Can one electron bind four equal nuclei as an irregular planar cluster? Bounding the critical charge with a few certificates

An electron moves around these fixed nuclei, whose positions in bohr are R times these (x, y, z):
  1: charge 1 at (−1.1, −0.1, 0)
  2: charge 1 at (0.1, −0.4, 0)
  3: charge 1 at (0, 0.7, 0)
  4: charge 1 at (1, −0.1, 0)
E(R) is the ground-state energy. In atomic units, without the constant repulsion between the nuclei, H = −∇²/2 + V, where V is the sum over the nuclei of −(charge)/(distance from the nucleus). Write Δ for ∇².

The nuclei repel with an energy C/R, where C, the sum of their inverse distances at R = 1, is just over 4.76. If every nucleus has charge Z ≤ 2 instead, and all distances are divided by Z, the total energy is Z²(E(R) + ZC/R). An atom and bare nuclei far apart have −Z²/2. So the shape is bound only if
  ZC < −R(E(R) + 1/2).
Variational calculations with many Gaussians find the right side largest near R = 2.5, where E ≈ −1.7016 makes it 3.004 (computed). So the condition can be met up to about Z = 0.631. The task is to prove, without a basis set, that the right side is at most K = 3.1 for every R up to 10.

A few values of R are enough. With lengths in units of R, R²H is the kinetic energy plus R times a fixed potential, so R²E(R) is a minimum of linear functions of R. It is therefore concave, and lies above its chords. It is 0 at R = 0. The claim is that it lies above the parabola −R²/2 − KR. If a proved bound E ≥ e puts it above by a margin
  m = R²(1/2 + e) + KR,
call √(2m) that point's radius. The chord between two points R₁ < R₂ stays above the parabola if R₂ − R₁ is at most the sum of their radii, since the tangent from each point touches the parabola one radius away. So it is enough to cover the range from 0 to 10 with intervals of these radii, the last of them centred at 10 or beyond.

The local energy of φ = exp(−S) is
  W = Hφ/φ = V + ΔS/2 − |∇S|²/2.
For any state ψ, integration by parts gives ⟨ψ|H − W|ψ⟩ = ∫|∇ψ − ψ∇φ/φ|²/2 ≥ 0, so E ≥ inf W (Barta's inequality). Here S must be finite inside the region. It may have cusps, but no kink across a surface, which would add a delta function to W. “Proved” means that W ≥ the bound was verified for all configurations by interval arithmetic on boxes, with 1/r as a coordinate far away, and with each pole bounded through its coefficient. Proved bounds on E, and their radii, are rounded down.

Terms that are alike share a coefficient, and are written as sums:
  Σ is over all the nuclei
  Σ_A is over nucleus 1
  Σ_B is over nucleus 2
  Σ_C is over nucleus 3
  Σ_D is over nucleus 4
  Σ_L is over the pair (2, 3), 1.1R apart
  Σ_O is over the pair (1, 3), 1.4R apart
  Σ_U is over the triple (1, 2, 3)
Inside a sum, a, b and d are the electron's distances from the first, second and third nucleus. So |∇a| = 1 and Δa = 2/a, and c = ∇a·∇b is the cosine of the angle between the directions to the two nuclei. Also r² = x² + y² + z².

Each new term in S comes from a scan of simple ones, with constants sized from the charges and the variational calculation at that R. Every candidate in turn is added, with all the coefficients roughly optimized, and one is picked by how much of the gap to the computed E it closes, with a penalty for its length. The other candidates shown are sampled afterwards, favouring those that gain, but leaving out any that beat it or nearly tie.

Round 1. Try R = 0.7. There E ≈ −3.87 (computed), which would allow a radius of 1.0. With only the terms Σ_A(a), Σ_B(a), Σ_C(a) and Σ_D(a), S loses too much of the margin. Try about 80 candidates for another term, including these:
  term | best bound | radius
  1/Σ(1/(1 + a)) | −4.07 | 0.92
  ln(Σ(exp(−1.2a))) | −4.02 | 0.94
  ln(Σ(1/(3 + a)²)) | −4.28 | 0.80
  ln(0.7 Σ_A(exp(−0.5a)) + Σ_B(exp(−0.5a)) + Σ_C(exp(−0.5a)) + Σ_D(exp(−0.5a))) | −4.06 | 0.92
Keep ln(Σ(exp(−1.2a))).
With S = 0.03 Σ_A(a) + 0.3 Σ_B(a) + 0.2 Σ_C(a) + 0.1 Σ_D(a) − 1.5 ln(Σ(exp(−1.2a))), E ≥ −4.09 is proved.
So m = 0.7²(1/2 − 4.09) + 3.1×0.7 ≈ 0.411, and the radius is at least 0.9, which reaches from 0 to 1.6. The intervals now reach R = 1.6.

Round 2. Step beyond the intervals by about the last radius, and try R = 2.4. There E ≈ −1.751 (computed), which would allow a radius of 0.68. The terms so far give at best −1.851 (computed), which loses too much of the margin. Try about 280 candidates for another term, including these:
  term | best bound | radius
  Σ_L(ab/(a + b)) | −1.850 | none
  Σ_D(a²/(3 + a)) | −1.849 | none
  ln(Σ_A(exp(−0.8a)) + 2 Σ_B(exp(−0.8a)) + Σ_C(exp(−0.8a)) + Σ_D(exp(−0.8a))) | −1.813 | none
  Σ_O(1/(a² + b²)) | −1.851 | none
Keep ln(Σ_A(exp(−0.8a)) + 2 Σ_B(exp(−0.8a)) + Σ_C(exp(−0.8a)) + Σ_D(exp(−0.8a))). That is still too low, so try about 270 candidates for another term, including these:
  term | best bound | radius
  √(5 + r²) | −1.796 | none
  ln(Σ_A(exp(−0.8a)) + Σ_B(exp(−0.8a)) + 2 Σ_C(exp(−0.8a)) + Σ_D(exp(−0.8a))) | −1.801 | none
  Σ_A(a²/(3 + a)) | −1.812 | none
Keep √(5 + r²). That is still too low, so try about 280 candidates for another term, including these:
  term | best bound | radius
  ln(Σ_A(exp(−2a)) + Σ_B(exp(−2a)) + 0.5 Σ_C(exp(−2a)) + Σ_D(exp(−2a))) | −1.787 | 0.23
  Σ_D(ln(5 + a²)) | −1.794 | none
  ln(0.5 Σ_A(exp(−0.8a)) + Σ_B(exp(−0.8a)) + Σ_C(exp(−0.8a)) + Σ_D(exp(−0.8a))) | −1.774 | 0.45
Keep ln(0.5 Σ_A(exp(−0.8a)) + Σ_B(exp(−0.8a)) + Σ_C(exp(−0.8a)) + Σ_D(exp(−0.8a))). That is still too low, so try about 260 candidates for another term, including these:
  term | best bound | radius
  1/Σ(a) | −1.7709 | 0.49
  Σ_U(abd/(a + b + d)²) | −1.7736 | 0.46
  Σ_L((a − b)²) | −1.7689 | 0.51
Keep Σ_L((a − b)²).
With S = −0.045 Σ_A(a) − 0.161 Σ_B(a) − 0.087 Σ_C(a) − 0.015 Σ_D(a) + 0.19 ln(Σ(exp(−1.2a))) − ln(Σ_A(exp(−0.8a)) + 2 Σ_B(exp(−0.8a)) + Σ_C(exp(−0.8a)) + Σ_D(exp(−0.8a))) + 0.5√(5 + r²) − 1.1 ln(0.5 Σ_A(exp(−0.8a)) + Σ_B(exp(−0.8a)) + Σ_C(exp(−0.8a)) + Σ_D(exp(−0.8a))) − 0.005 Σ_L((a − b)²), E ≥ −1.771 is proved.
So m = 2.4²(1/2 − 1.771) + 3.1×2.4 ≈ 0.119, and the radius is at least 0.48, which reaches from 1.92 to 2.88. That leaves a hole between 1.6 and 1.92.

Round 3. Try R = 1.8, inside the hole. There E ≈ −2.141 (computed), which would allow a radius of 0.73.
With S = −0.107 Σ_A(a) − 0.283 Σ_B(a) − 0.12 Σ_C(a) − 0.08 Σ_D(a) + 0.07 ln(Σ(exp(−1.2a))) − 1.4 ln(Σ_A(exp(−0.8a)) + 2 Σ_B(exp(−0.8a)) + Σ_C(exp(−0.8a)) + Σ_D(exp(−0.8a))) + 0.7√(5 + r²) − ln(0.5 Σ_A(exp(−0.8a)) + Σ_B(exp(−0.8a)) + Σ_C(exp(−0.8a)) + Σ_D(exp(−0.8a))) + 0.004 Σ_L((a − b)²), E ≥ −2.169 is proved.
So m = 1.8²(1/2 − 2.169) + 3.1×1.8 ≈ 0.172, and the radius is at least 0.58, which reaches from 1.22 to 2.38. The intervals now reach R = 2.88.

Round 4. Step beyond the intervals by about the last radius, and try R = 3.4. There E ≈ −1.372 (computed), which would allow a radius of 0.96. The terms so far give at best −1.3944 (computed), which loses too much of the margin. Try about 280 candidates for another term, including these:
  term | best bound | radius
  Σ_O(1/(a² + b²)) | −1.3944 | 0.63
  ln(1.5 Σ_A(exp(−0.8a)) + Σ_B(exp(−0.8a)) + Σ_C(exp(−0.8a)) + Σ_D(exp(−0.8a))) | −1.3939 | 0.64
  z²/(5 + r²) | −1.3900 | 0.71
  ln(5 + r²) | −1.3881 | 0.74
Keep ln(5 + r²).
With S = −0.044 Σ_A(a) − 0.114 Σ_B(a) − 0.076 Σ_C(a) − 0.004 Σ_D(a) + 0.28 ln(Σ(exp(−1.2a))) − 1.06 ln(Σ_A(exp(−0.8a)) + 2 Σ_B(exp(−0.8a)) + Σ_C(exp(−0.8a)) + Σ_D(exp(−0.8a))) + 0.5√(5 + r²) − 0.9 ln(0.5 Σ_A(exp(−0.8a)) + Σ_B(exp(−0.8a)) + Σ_C(exp(−0.8a)) + Σ_D(exp(−0.8a))) − 0.003 Σ_L((a − b)²) − 0.2 ln(5 + r²), E ≥ −1.39 is proved.
So m = 3.4²(1/2 − 1.39) + 3.1×3.4 ≈ 0.252, and the radius is at least 0.7, which reaches from 2.7 to 4.1. The intervals now reach R = 4.1.

Round 5. Step beyond the intervals by about the last radius, and try R = 4.7. There E ≈ −1.109 (computed), which would allow a radius of 1.5.
With S = −0.01 Σ_A(a) − 0.045 Σ_B(a) − 0.02 Σ_C(a) + 0.02 Σ_D(a) + 0.31 ln(Σ(exp(−1.2a))) − 1.3 ln(Σ_A(exp(−0.8a)) + 2 Σ_B(exp(−0.8a)) + Σ_C(exp(−0.8a)) + Σ_D(exp(−0.8a))) + 0.27√(5 + r²) − 0.5 ln(0.5 Σ_A(exp(−0.8a)) + Σ_B(exp(−0.8a)) + Σ_C(exp(−0.8a)) + Σ_D(exp(−0.8a))) − 0.002 Σ_L((a − b)²) − 0.16 ln(5 + r²), E ≥ −1.133 is proved.
So m = 4.7²(1/2 − 1.133) + 3.1×4.7 ≈ 0.587, and the radius is at least 1.08, which reaches from 3.62 to 5.78. The intervals now reach R = 5.78.

Round 6. Step beyond the intervals by about the last radius, and try R = 6.7. There E ≈ −0.916 (computed), which would allow a radius of 2.0.
With S = 0.022 Σ_A(a) − 0.02 Σ_B(a) + 0.035 Σ_C(a) + 0.04 Σ_D(a) + 0.31 ln(Σ(exp(−1.2a))) − 1.3 ln(Σ_A(exp(−0.8a)) + 2 Σ_B(exp(−0.8a)) + Σ_C(exp(−0.8a)) + Σ_D(exp(−0.8a))) + 0.09√(5 + r²) − 0.4 ln(0.5 Σ_A(exp(−0.8a)) + Σ_B(exp(−0.8a)) + Σ_C(exp(−0.8a)) + Σ_D(exp(−0.8a))) − 0.003 Σ_L((a − b)²) − 0.08 ln(5 + r²), E ≥ −0.935 is proved.
So m = 6.7²(1/2 − 0.935) + 3.1×6.7 ≈ 1.24, and the radius is at least 1.57, which reaches from 5.13 to 8.27. The intervals now reach R = 8.27.

Round 7. The end of the range needs a certificate of its own, so try R = 10. There E ≈ −0.777 (computed), which would allow a radius of 2.6.
With S = 0.045 Σ_A(a) + 0.002 Σ_B(a) + 0.04 Σ_C(a) + 0.05 Σ_D(a) + 0.67 ln(Σ(exp(−1.2a))) − 1.7 ln(Σ_A(exp(−0.8a)) + 2 Σ_B(exp(−0.8a)) + Σ_C(exp(−0.8a)) + Σ_D(exp(−0.8a))) − 0.02√(5 + r²) − 0.5 ln(0.5 Σ_A(exp(−0.8a)) + Σ_B(exp(−0.8a)) + Σ_C(exp(−0.8a)) + Σ_D(exp(−0.8a))) − 0.002 Σ_L((a − b)²) + 0.03 ln(5 + r²), E ≥ −0.788 is proved.
So m = 10²(1/2 − 0.788) + 3.1×10 ≈ 2.20, and the radius is at least 2.09, which reaches from 7.91 to 12.09. The intervals now reach R = 12.09.

These 7 certificates prove E(R) ≥ −1/2 − 3.1/R for all R ≤ 10. So at none of those sizes can one electron bind this shape if 0.652 ≤ Z ≤ 2, where the lower end is just over K/C. In particular, H₄³⁺ is not bound in this shape at any of these sizes.